From DQG towards DQG+T1+T2, one inequality at a time: acrylonitrile (H₂CCHCN), (8e, 8o)

The model geometry is planar Cs, with these bond lengths in Å: C1–C2 1.33; C2–C3 1.41; C3–N 1.15; C1–H1 1.08; C1–H2 1.08; C2–H3 1.09. Angles: C2–C3–N 180°, C3–C2–C1 123°, H3–C2–C1 122°, H1–C1–C2 122°, H2–C1–C2 122°. Dihedral: C3–C2–C1–H1 0°. H is the Coulomb Hamiltonian of 8 electrons in the 8 natural orbitals of a ¹A′ CASSCF/cc-pVDZ solution, with 10 inner orbitals (10 a′) kept full. This finite model is defined by its integrals in double precision, and its lower bounds say nothing about the continuum.

Orbitals (Cs labels; main atomic weights):
1 (a′): σ(C1–H1); H1 1s 43%, C1 2p 41%
2 (a″): π(C2–C3, C3–N); C3 2p 44%, N 2p 36%
3 (a′): in-plane π(C3–N); N 2p 53%, C3 2p 46%
4 (a″): π(C1–C2); C1 2p 41%, C2 2p 36%
5 (a″): π*(C1–C2); C1 2p 45%, C2 2p 27%
6 (a′): in-plane π*(C3–N); C3 2p 51%, N 2p 46%
7 (a″): π*(C2–C3, C3–N); C3 2p 42%, N 2p 28%
8 (a′): σ*(C1–H1); H1 1s 54%, C1 2p 25%

The determinant Φ with occupations |22220000⟩ lies at −169.7782 hartree. E is H's lowest singlet eigenvalue, in millihartree (mEh) from there, and −E will be called the correlation energy. Starting from the DQG lower bound, how much does each short violated inequality of type T1 or T2 buy?

Energy bounds are rounded outwards (lower ones down, upper ones up). The gaps and percentages that follow come from the printed numbers.

⟨H⟩ is linear in the one- and two-electron density matrices (the moments), so its minimum under conditions that every state obeys is a lower bound, here certified in interval arithmetic. The minimizing moments are called the optimum. With annihilators a, occupations n = a†a and their total N, ⟨B†B⟩ ≥ 0 for any linear combination B of monomials aa (D), a†a† (Q) or a†a (G). For aaa (T1) or a†aa (T2), the three-electron terms cancel in ⟨B†B + BB†⟩ ≥ 0. The moments are spin-invariant, and obey the sum rules ⟨X(N − 8)⟩ = ⟨XS_z⟩ = 0 for X = 1 or a†a.

Full CI (900 ¹A′ functions) gives a state Ψ with the leading weights |22220000⟩ 0.891, |22202000⟩ 0.027, |22020200⟩ 0.016, |21211010⟩ 0.012, |21120110⟩ 0.0088, |02220002⟩ 0.0071 and occupations 1.982, 1.945, 1.939, 1.907, 0.099, 0.061, 0.050, 0.018. Ψ proves E ≤ −127.805 and is numerically exact, so a lower bound's gap to that is its own slack. DQG gives E ≥ −134.81, a gap of 5.5% of the correlation energy, and DQG+T1+T2 gives E ≥ −128.629 (0.64%, in 5.0 s). Each step below finds a few monomials that expose a violation in the last optimum, imposes the condition on all their combinations (a small block of its matrix), and minimizes again. Progress is given as a share of the way from DQG to DQG+T1+T2. Moments are uncertified, and those of the DQG optimum include the occupations 1.979, 1.941, 1.933, 1.898, 0.107, 0.066, 0.055, 0.020.

Step 1. The optimum violates T1 on orbitals 1 [σ(C1–H1)], 5 [π*(C1–C2)] and 8 [σ*(C1–H1)]. For B = a₈↑a₅↑a₁↓ (braces are anticommutators), {B†, B} = n₁↓n₅↑n₈↑ + (1−n₁↓)(1−n₅↑)(1−n₈↑) = 1 − n₁↓ − n₅↑ − n₈↑ + n₁↓n₅↑ + n₁↓n₈↑ + n₅↑n₈↑ has the mean 0.0003 in Ψ, but −0.0020 in that optimum. Then E ≥ −134.73, up by 0.08, and 1.3% of the way.

Step 2. The optimum violates T1 on orbitals 2 [π(C2–C3, C3–N)], 5 [π*(C1–C2)] and 7 [π*(C2–C3, C3–N)]. For B = a₇↑a₅↑a₂↑, {B†, B} = n₂↑n₅↑n₇↑ + (1−n₂↑)(1−n₅↑)(1−n₇↑) = 1 − n₂↑ − n₅↑ − n₇↑ + n₂↑n₅↑ + n₂↑n₇↑ + n₅↑n₇↑ has the mean 0.0008 in Ψ, but −0.0019 in that optimum. Then E ≥ −134.70, up by 0.03, and 1.8% of the way.

Step 3. The optimum violates T1 on orbitals 2 [π(C2–C3, C3–N)], 4 [π(C1–C2)] and 7 [π*(C2–C3, C3–N)]. Take B₁ = a₇↑a₄↓a₄↑, B₂ = a₇↓a₄↑a₂↑ and B₃ = a₇↑a₂↓a₂↑.
rounded mean of | Ψ | after step 2
{B₁†, B₁} = n₄↑n₄↓n₇↑ + (1−n₄↑)(1−n₄↓)(1−n₇↑) = 1 − n₄↑ − n₄↓ − n₇↑ + n₄↑n₄↓ + n₄↑n₇↑ + n₄↓n₇↑ | 0.0407 | 0.0420
{B₂†, B₂} = n₂↑n₄↑n₇↓ + (1−n₂↑)(1−n₄↑)(1−n₇↓) | 0.0073 | 0.0075
{B₃†, B₃} = n₂↑n₂↓n₇↑ + (1−n₂↑)(1−n₂↓)(1−n₇↑) | 0.0105 | 0.0069
{B₁†, B₂} = −[n₄↑ + (1−n₄↑)]a†₄↓a†₇↑a₇↓a₂↑ = −a†₄↓a†₇↑a₇↓a₂↑ | 0.0040 | 0.0049
{B₁†, B₃} = [n₇↑ + (1−n₇↑)]a†₄↑a†₄↓a₂↓a₂↑ = a†₄↑a†₄↓a₂↓a₂↑ | 0.0101 | 0.0153
{B₂†, B₃} = [n₂↑ + (1−n₂↑)]a†₄↑a†₇↓a₇↑a₂↓ = a†₄↑a†₇↓a₇↑a₂↓ | −0.0040 | −0.0049
For B = B₁ − B₂ − 2B₃, the last column gives ⟨B†B + BB†⟩ = 0.0420 + 0.0075 + 4×0.0069 − 2×0.0049 − 4×0.0153 − 4×0.0049 = −0.0135, against 0.0256 in Ψ. Then E ≥ −134.64, up by 0.06, and 2.8% of the way.

Step 4. The optimum violates T1 on orbitals 2 [π(C2–C3, C3–N)], 3 [in-plane π(C3–N)] and 6 [in-plane π*(C3–N)]. Take B₁ = a₆↓a₃↑a₂↑ and B₂ = a₆↑a₃↑a₂↓.
rounded mean of | Ψ | after step 3
{B₁†, B₁} = n₂↑n₃↑n₆↓ + (1−n₂↑)(1−n₃↑)(1−n₆↓) = 1 − n₂↑ − n₃↑ − n₆↓ + n₂↑n₃↑ + n₂↑n₆↓ + n₃↑n₆↓ | 0.0077 | 0.0060
{B₂†, B₂} = n₂↓n₃↑n₆↑ + (1−n₂↓)(1−n₃↑)(1−n₆↑) | 0.0014 | 0.0005
{B₁†, B₂} = [n₃↑ + (1−n₃↑)]a†₂↑a†₆↓a₆↑a₂↓ = a†₂↑a†₆↓a₆↑a₂↓ | 0.0023 | 0.0045
In the last column the cross term's size exceeds the Cauchy–Schwarz limit √(0.0060×0.0005) = 0.0017. For B = B₁ − B₂, ⟨B†B + BB†⟩ = 0.0060 + 0.0005 − 2×0.0045 = −0.0025, against 0.0045 in Ψ. Then E ≥ −134.61, up by 0.03, and 3.2% of the way.

Step 5. The optimum violates T1 on orbitals 2 [π(C2–C3, C3–N)], 4 [π(C1–C2)], 5 [π*(C1–C2)] and 7 [π*(C2–C3, C3–N)]. Take B₁ = a₇↑a₅↑a₂↑ and B₂ = a₇↑a₅↑a₄↑.
rounded mean of | Ψ | after step 4
{B₁†, B₁} = n₂↑n₅↑n₇↑ + (1−n₂↑)(1−n₅↑)(1−n₇↑) = 1 − n₂↑ − n₅↑ − n₇↑ + n₂↑n₅↑ + n₂↑n₇↑ + n₅↑n₇↑ | 0.0008 | 0.0000
{B₂†, B₂} = n₄↑n₅↑n₇↑ + (1−n₄↑)(1−n₅↑)(1−n₇↑) | 0.0006 | −0.0004
{B₁†, B₂} = [n₅↑n₇↑ − (1−n₅↑)(1−n₇↑)]a†₂↑a₄↑ = −(1 − n₅↑ − n₇↑)a†₂↑a₄↑ | 0.0004 | 0.0012
The last column's −0.0004 for B₂ is already impossible, and the cross term makes it worse. For B = B₁ − B₂, ⟨B†B + BB†⟩ = 0.0000 − 0.0004 − 2×0.0012 = −0.0028, against 0.0006 in Ψ. Then E ≥ −134.56, up by 0.05, and 4.0% of the way.

Step 6. The optimum violates T2 on orbitals 1 [σ(C1–H1)], 4 [π(C1–C2)], 5 [π*(C1–C2)] and 8 [σ*(C1–H1)]. Take B₁ = a†₁↓a₅↑a₁↑ and B₂ = a†₄↓a₈↑a₁↑.
rounded mean of | Ψ | after step 5
{B₁†, B₁} = n₁↑(1−n₁↓)n₅↑ + (1−n₁↑)n₁↓(1−n₅↑) = n₁↓ − n₁↑n₁↓ + n₁↑n₅↑ − n₁↓n₅↑ | 0.0014 | 0.0005
{B₂†, B₂} = n₁↑(1−n₄↓)n₈↑ + (1−n₁↑)n₄↓(1−n₈↑) | 0.0003 | −0.0001
{B₁†, B₂} = −[n₁↑ + (1−n₁↑)]a†₄↓a†₅↑a₈↑a₁↓ = −a†₄↓a†₅↑a₈↑a₁↓ | 0.0004 | 0.0015
The last column's −0.0001 for B₂ is already impossible, and the cross term makes it worse. For B = B₁ − B₂, ⟨B†B + BB†⟩ = 0.0005 − 0.0001 − 2×0.0015 = −0.0026, against 0.0009 in Ψ. Then E ≥ −134.53, up by 0.03, and 4.5% of the way.

Step 7. The optimum violates T2 on orbitals 1 [σ(C1–H1)], 7 [π*(C2–C3, C3–N)] and 8 [σ*(C1–H1)]. Take B₁ = a†₇↑a₈↑a₁↑ and B₂ = a†₇↓a₈↑a₁↓.
rounded mean of | Ψ | after step 6
{B₁†, B₁} = n₁↑(1−n₇↑)n₈↑ + (1−n₁↑)n₇↑(1−n₈↑) = n₇↑ − n₁↑n₇↑ + n₁↑n₈↑ − n₇↑n₈↑ | 0.0004 | −0.0002
{B₂†, B₂} = n₁↓(1−n₇↓)n₈↑ + (1−n₁↓)n₇↓(1−n₈↑) | 0.0008 | −0.0004
{B₁†, B₂} = −[n₈↑ + (1−n₈↑)]a†₁↑a†₇↓a₇↑a₁↓ = −a†₁↑a†₇↓a₇↑a₁↓ | 0.0000 | −0.0011
The last column's −0.0004 for B₂ is already impossible, and the cross term makes it worse. For B = B₁ + B₂, ⟨B†B + BB†⟩ = −0.0002 − 0.0004 − 2×0.0011 = −0.0028, against 0.0012 in Ψ. Then E ≥ −134.51, up by 0.02, and 4.9% of the way.

Step 8. The optimum violates T2 on orbitals 1 [σ(C1–H1)], 4 [π(C1–C2)] and 8 [σ*(C1–H1)]. Take B₁ = a†₄↑a₈↑a₁↑ and B₂ = a†₄↓a₈↓a₁↑.
rounded mean of | Ψ | after step 7
{B₁†, B₁} = n₁↑(1−n₄↑)n₈↑ + (1−n₁↑)n₄↑(1−n₈↑) = n₄↑ − n₁↑n₄↑ + n₁↑n₈↑ − n₄↑n₈↑ | 0.0009 | 0.0001
{B₂†, B₂} = n₁↑(1−n₄↓)n₈↓ + (1−n₁↑)n₄↓(1−n₈↓) | 0.0004 | −0.0003
{B₁†, B₂} = −[n₁↑ + (1−n₁↑)]a†₄↓a†₈↑a₈↓a₄↑ = −a†₄↓a†₈↑a₈↓a₄↑ | −0.0003 | −0.0011
The last column's −0.0003 for B₂ is already impossible, and the cross term makes it worse. For B = B₁ + B₂, ⟨B†B + BB†⟩ = 0.0001 − 0.0003 − 2×0.0011 = −0.0024, against 0.0007 in Ψ. Then E ≥ −134.50, up by 0.01, and 5.0% of the way.

Some later steps, taken in the same way:
step | type | the block's lowest eigenvalue | E ≥ | of the way | gap over −E
10 | T1 | −0.00083 | −134.22 | 9.5% | 5.0%
15 | T1 | −0.00072 | −134.16 | 11% | 5.0%
20 | T2 | −0.00097 | −133.96 | 14% | 4.8%
30 | T1 | −0.00061 | −133.88 | 15% | 4.8%
40 | T1 | −0.00046 | −133.73 | 17% | 4.6%

At step 10, withdrawing the block of step 1, 2, 3, 4, 5, 6, 7 or 8 would cost 0.03, under 0.01, 0.10, 0.06, 0.04, 0.02, 0.02 or 0.01 mEh. After step 40, the whole matrices still have an eigenvalue of −0.0050 in T1 and −0.0084 in T2.